Moment hierarchy for the spin-2 Heisenberg model on a bond-depleted square lattice, J = (−1, 0.4, 0.4)

Spins 2 sit on an infinite square lattice with 1/4 of its bonds removed. Its 2D cell has eight sites (A1, A2, B1, B2, C1, C2, D1, D2), and D2(−1,0) is D2 shifted by (−1,0) cells. Each cell's twelve bonds form three symmetry classes:
class 1, J₁ = −1: A1–C1, A1–C2, A2–C1, A2–C2 (making squares)
class 2, J₂ = 0.4: B1–D1, B1–D2, B2–D1, B2–D2(−1,0) (making chains)
class 3, J₃ = 0.4: A1–B1, A1–B2, A2–B1(−1,−1), A2–B2(0,−1) (making chains)
H = Σ J Sᵢ·Sⱼ counts each bond once, with ħ = 1. Bound the ground-state energy per site, e.

Bounds and proved ranges are rounded outwards (lower ends down, upper ends up), and a tiny safety margin can shift even round values. Gaps and percentages come from the printed numbers.

Let c₁, c₂, c₃ be the means of ⟨S·S⟩ over each class. Then e = −0.5 c₁ + 0.2 c₂ + 0.2 c₃. Squares give a first bound. Their four-spin terms cancel by S×S = iS, and an unbonded pair is given its extreme S·S.
Let S be B1's spin, and L₂ the sum over D1, D2 and L₃ the sum over A1, A2(1,1). For U = −9S − 2L₂ − 2L₃ + iS×(L₂ + L₃) and V = 18 + S·(L₂ + L₃),
  0 ≤ U†·U + V² = 810 + 85S·L₂ + 85S·L₃ + 10L₂² + 20L₂·L₃ + 10L₃².
On average S·L₂ = 2c₂, S·L₃ = 2c₃, L₂² ≤ 20, L₂·L₃ ≤ 16 and L₃² ≤ 20, so 170c₂ + 170c₃ ≥ −1530.
Multiplying by 0.001176 gives e ≥ −1.79928 + R, with the remainder R = −0.5 c₁ + 0.00008 c₂ + 0.00008 c₃. Since c₁ ≤ 4, c₂ ≥ −6 and c₃ ≥ −6, R ≥ −2.00096. So e ≥ −3.8003.

Any state bounds e from above. These repeat a unit along the given cell vectors, perhaps with commuting or disjoint gates on top, so that interval arithmetic can evaluate them on the infinite lattice.
optimized unit | repeated by | e ≤
eight unentangled spins | (1,0) (0,1) | −3.6 + 10⁻⁶
eight spins with 12 commuting gates exp(−iθSᶻSᶻ), one a bond, in local axes | (1,0) (0,1) | −3.7068
two 6-site and one 4-site cluster | (1,1) (1,−1) | −3.6627
two 6-site and one 4-site cluster joined by four 2-site gates | (1,1) (1,−1) | −3.6946

The matrix ⟨P†Q⟩ over any list of operators is positive semidefinite in every state. A ground state averaged over symmetries keeps its energy, so entries can be equated under translations and 4 point operations, and many vanish or coincide by spin symmetries and time reversal. Optimizing over the remaining entries, or moments, is a semidefinite program, whose dual certificate is verified in interval arithmetic. Lists are centred on A1, B1, C1 and D1, with 1 included, and reach is the sum of an operator's sites' distances from the centre, in bonds. For example, with A1, C1, B1 as sites 0 to 2, the matrix's real part, summed over components, includes
P \ Q | S₀ | S₁ | S₂ | iS₀×S₁ | iS₀×S₂
S₀ | 6 | c₁ | c₃ | −c₁ | −c₃
S₁ | c₁ | 6 | ⟨S₁·S₂⟩ | c₁ | 0
S₂ | c₃ | ⟨S₁·S₂⟩ | 6 | 0 | c₃
iS₀×S₁ | −c₁ | c₁ | 0 | 36 − c₁ − ⟨(S₀·S₁)²⟩ | 6⟨S₁·S₂⟩ − Re⟨(S₀·S₁)(S₀·S₂)⟩
iS₀×S₂ | −c₃ | 0 | c₃ | 6⟨S₁·S₂⟩ − Re⟨(S₀·S₁)(S₀·S₂)⟩ | 36 − c₃ − ⟨(S₀·S₂)²⟩

rung | operators added (how many at each centre) | moments | e ≥ | relative gap to −3.7068 | uncertified c₁, c₂, c₃ | seconds
1 | Sᵢ to reach 1 (5+5+3+3) | 12 | −5.4001 | 46% | 6.00, −6.00, −6.00 | <0.1
2 | Sᵢ to reach 4 (30+27+30+23) | 127 | −5.4001 | 46% | 6.00, −6.00, −6.00 | <0.1
3 | Sᵢ·Sⱼ on bonds to reach 5 (22+20+20+18) | 237 | −5.4001 | 46% | 6.00, −6.00, −6.00 | <0.1
4 | Sᵢ×Sⱼ on bonds to reach 5 (22+20+20+18) | 429 | −3.7772 | 1.9% | 3.97, −4.58, −4.37 | 0.2
5 | rank-2 SᵢSⱼ on bonds to reach 5 (22+20+20+18) | 429 | −3.7769 | 1.9% | 3.97, −4.58, −4.37 | 0.2
6 | products of spins two steps apart to reach 2 (36+36+18+18) | 929 | −3.7394 | 0.88% | 3.97, −4.52, −4.25 | 0.6
7 | three-spin products to reach 2 (24+24+4+4) | 1247 | −3.7373 | 0.82% | 3.97, −4.52, −4.25 | 1
8 | Sᵢ to reach 6 (64+63+58+54); Sᵢ·Sⱼ on bonds to reach 7 (36+32+36+28); Sᵢ×Sⱼ on bonds to reach 7 (36+32+36+28); rank-2 SᵢSⱼ on bonds to reach 7 (36+32+36+28); products of spins two steps apart to reach 4 (84+84+66+66); three-spin products to reach 4 (64+64+32+32) | 4408 | −3.7351 | 0.76% | 3.97, −4.52, −4.24 | 26
Rank 2 is the symmetric traceless part of the tensor product, and pairs two steps apart get all three products. Three-spin products live on connected triples, as Sᵢ(Sⱼ·Sₖ) and Sᵢ·(Sⱼ×Sₖ). The levels of a bond require −c₁ ≥ −4, but rungs 1, 2 and 3 have −6.00, −6.00 and −6.00. Rung 4 has −3.97.

Starting from rung 7's −3.7373, each group of operators is either dropped or extended by one shell, and the extensions' gains were used to choose rung 8:
operators | e ≥ if dropped | next reach (how many) | moments | e ≥ if extended
Sᵢ | −3.7506 | 5 (46+43+42+35) | 1638 | −3.7369
Sᵢ·Sⱼ on bonds | −3.7404 | 7 (36+32+36+28) | 1440 | −3.7372
Sᵢ×Sⱼ on bonds | −3.7678 | 7 (36+32+36+28) | 1633 | −3.7366
rank-2 SᵢSⱼ on bonds | −3.7373 | 7 (36+32+36+28) | 1826 | −3.7373
products of spins two steps apart | −3.7418 | 4 (84+84+66+66) | 1945 | −3.7367
three-spin products | −3.7394 | 3 (56+56+28+28) | 1814 | −3.7362
Dropping Sᵢ×Sⱼ on bonds costs most, 0.0305 or 100% of that rung's gap. Of the extensions that were run, that of three-spin products gains most, 0.0011 or 3.6% of that rung's gap.

Rung 8 raises the −3.8003 worked out above to −3.7351, with a separate certificate that isn't printed. So −3.7351 ≤ e ≤ −3.7068, which is 0.1068 to 0.1351 below the unentangled state's −3.6. Quantum Monte Carlo on 960 sites at temperature 1/20 gives an uncertified −3.7306 ± 0.0010, 16% of the way from the lower bound to the upper. Minimizing and maximizing a mean under rung 7 and e ≤ −3.7068 bounds it too.
symmetry-averaged mean | rung 8, uncertified | best trial state | proved range
c₁ | 3.968 | 3.966 | ≥ 3.860
c₂ | −4.515 | −4.433 | −4.697 to −4.200
c₃ | −4.240 | −4.188 | −4.486 to −3.866
S·S on A1–A2 (2 steps) | 3.908 | not run | ≥ 3.517
S·S on A1–D1 (2 steps) | 3.968 | not run | ≥ 3.613
S·S on A1–B1(−1,0) (3 steps) | −3.730 | not run | −4.242 to −2.866
S·S on A1–B2(0,−1) (3 steps) | −3.769 | not run | not run
S·S on A1–D1(0,−1) (4 steps) | 3.779 | not run | not run

At other values of the spin S, rung 7 and a state with commuting gates, its repeating unit and angles chosen afresh for each row, give these bounds, beside the rung's uncertified means, all divided by S²:
S | e/S² ≥ | e/S² ≤ | relative gap | c₁ | c₂ | c₃ | S·S on A1–A2
1/2 | −1.0502 | −1.0193 | 3.0% | 0.97 | −1.57 | −1.25 | 0.91
1 | −0.9713 | −0.9553 | 1.7% | 0.98 | −1.27 | −1.12 | 0.95
3/2 | −0.9464 | −0.9360 | 1.1% | 0.99 | −1.18 | −1.08 | 0.97
5/2 | −0.9273 | −0.9212 | 0.66% | 0.99 | −1.10 | −1.05 | 0.98
3 | −0.9226 | −0.9175 | 0.56% | 0.99 | −1.09 | −1.04 | 0.98